A Peierls distortion of the t–J model on a chain with hexagons and five sites per cell at n = 2/5

Spin-½ electrons move on an infinite one-dimensional lattice with sites A, B, C, D and E in each cell, and the operators c are projected so that no site is doubly occupied. Each cell's bonds, with the far end's cell offset in brackets, are of two types:
  α: A–B, C–D(1)
  β: B–E, C–E, D–E, A–E(1)
Coordination numbers are 2 for A, B, C and D, and 4 for E.

  H = Σ_bonds [−t T_ij + J(S_i·S_j − (1/4) n_i n_j)],

with T_ij = Σ_σ (c†_iσ c_jσ + h.c.), n_i = n_i↑ + n_i↓ and S_i the spin at i. Here t = 1 and J = 1. There are n = 2/5 electrons per site, or 2 per cell, and e is the ground-state energy per site. A static distortion multiplies t by 1 + u on B–E and D–E, and by 1 − u on C–E and A–E(1), at an elastic cost Ku² per site, with |u| ≤ 1. For which K does the minimum of Φ = e(u) + Ku² provably lie at u ≠ 0, and where?

Bounds on e, Φ and |u| are rounded outwards (lower ones down, upper ones up), and the limits on K down; a tiny safety margin can shift even round values. Gaps come from the printed numbers.

Lower bounds come from Anderson's argument. In a symmetry-averaged state equivalent terms have equal means, so one cell of H − μ Σ n_i has the same mean as any cluster operator h with the same total coefficient for each type of term. That mean is at least the lowest level of h over all particle numbers. The equivalent sites are A ~ B ~ C ~ D. At u ≠ 0 only the symmetries that keep the distortion count, so some types split. The coefficients are optimized on the sites A0 B0 C0 D0 E0, and then on C0 A1 B1 C1 D1 E1 A2 B2 D2 E2, there with T_ij and S_i·S_j allowed on further pairs, in 5 s a point. Sites are named by position, so B1 is site B of cell 1. Upper bounds are from matrix-product states of bond dimension up to 56. The gap between the two is given relative to the energy 0.6765 that the undistorted trial state gains over uncorrelated sites, filled at random. At u = 0 these have energy −0.0480.

At u = 0, with sites numbered from 1 as listed, the coefficients on five sites, at μ = −1.53, round to
  h = −2 T_12 − 4 T_25 + 2 S_1·S_2 + 0.32 S_2·S_5 + 3.68(S_3·S_5 + S_4·S_5)/2 − 0.5 n_1 n_2 − 6.32 n_2 n_5 + 5.32(n_3 n_5 + n_4 n_5)/2 + 1.48 n_1 + 5.91 n_2 − 1.27(n_3 + n_4)/2 + 1.53 n_5.
With 0, 1, 2, … electrons the lowest levels are about 0.00, −1.267, −1.270, −1.266, 0.38, 2.81. The proved minimum gives e ≥ [−1.2701 − 1.53 × 2]/5 ≥ −0.8661. A separate certificate, not shown, has less rounded coefficients, and its own minimum over all particle numbers gives −0.8652.

At u = 0.5, the coefficients on five sites, at μ = −0.84, round to
  h = −2 T_12 − 1.92 T_25 − 1.08 T_45 − T_35 + 2 S_1·S_2 + 1.02 S_2·S_5 + 0.98 S_4·S_5 + 2 S_3·S_5 − 0.5 n_1 n_2 − 0.27 n_2 n_5 − 0.23 n_4 n_5 − 0.5 n_3 n_5 + n_1 + 0.68 n_3 + 1.58 n_2 + 0.1 n_4 + 0.84 n_5.
The levels are about 0.00, −1.89, −2.704, −2.667, −2.18, −0.47. The proved minimum gives e ≥ [−2.7042 − 0.84 × 2]/5 ≥ −0.8769.

The table's other lower bounds, including all those on 10 sites, come from separate certificates that are not shown. Unless stated otherwise, what follows uses the better lower bound in each row.
u | lower bound, 5 sites | lower bound, 10 sites | upper bound | gap
0 | −0.8652 | −0.7651 | −0.7245 | 6.0%
0.1 | −0.8719 | −0.7685 | – | –
0.2 | −0.8689 | −0.7677 | −0.7300 | 5.6%
0.3 | −0.8693 | −0.7701 | −0.7375 | 4.8%
0.4 | −0.8725 | −0.7757 | −0.7503 | 3.8%
0.5 | −0.8769 | −0.7850 | −0.7665 | 2.7%
0.6 | −0.8822 | −0.7983 | −0.7855 | 1.9%
0.8 | −0.8958 | −0.8371 | −0.8301 | 1.0%
1 | −0.9156 | −0.8862 | – | –

The lattice distorts if some trial state has Φ below the lower bound at u = 0:
  u = 0.2: −0.7300 is too high
  u = 0.3: −0.7375 is too high
  u = 0.4: −0.7503 is too high
  u = 0.5: (−0.7651 + 0.7665)/0.5² proves it for K < 0.005
  u = 0.6: (−0.7651 + 0.7855)/0.6² proves it for K < 0.056
  u = 0.8: (−0.7651 + 0.8301)/0.8² proves it for K < 0.101
So u ≠ 0 for every K < 0.101. The bound from five sites would prove nothing. If the trial energy at u = 0 were exact, the limit would be 0.169.

A symmetry reverses u, and e is concave in u since H is linear in it. So between grid points e lies above the chords of the lower bounds. At K = 0.081 the best trial state has Φ ≤ −0.8301 + 0.081 × 0.8² ≤ −0.7782.
range of u | slope of the chord | Φ is at least | verdict
0 to 0.1 | −0.034 | −0.7677 | excluded
0.1 to 0.2 | 0.008 | −0.7677 | excluded
0.2 to 0.3 | −0.024 | −0.7645 | excluded
0.3 to 0.4 | −0.056 | −0.7630 | excluded
0.4 to 0.5 | −0.093 | −0.7648 | excluded
0.5 to 0.6 | −0.133 | −0.7692 | excluded
0.6 to 0.8 | −0.194 | −0.7853 | possible
0.8 to 1 | −0.2455 | −0.8052 | possible
Solving for the crossings, and rounding outwards, leaves 0.7 ≤ |u| ≤ 1.

At K = 0.056, u = 0.8 gives Φ ≤ −0.7942, which leaves 0.73 ≤ |u| ≤ 1. At K = 0.2, u = 0 gives Φ ≤ −0.7245, which leaves |u| ≤ 0.64. At K = 0.5, u = 0 gives Φ ≤ −0.7245, which leaves |u| ≤ 0.31.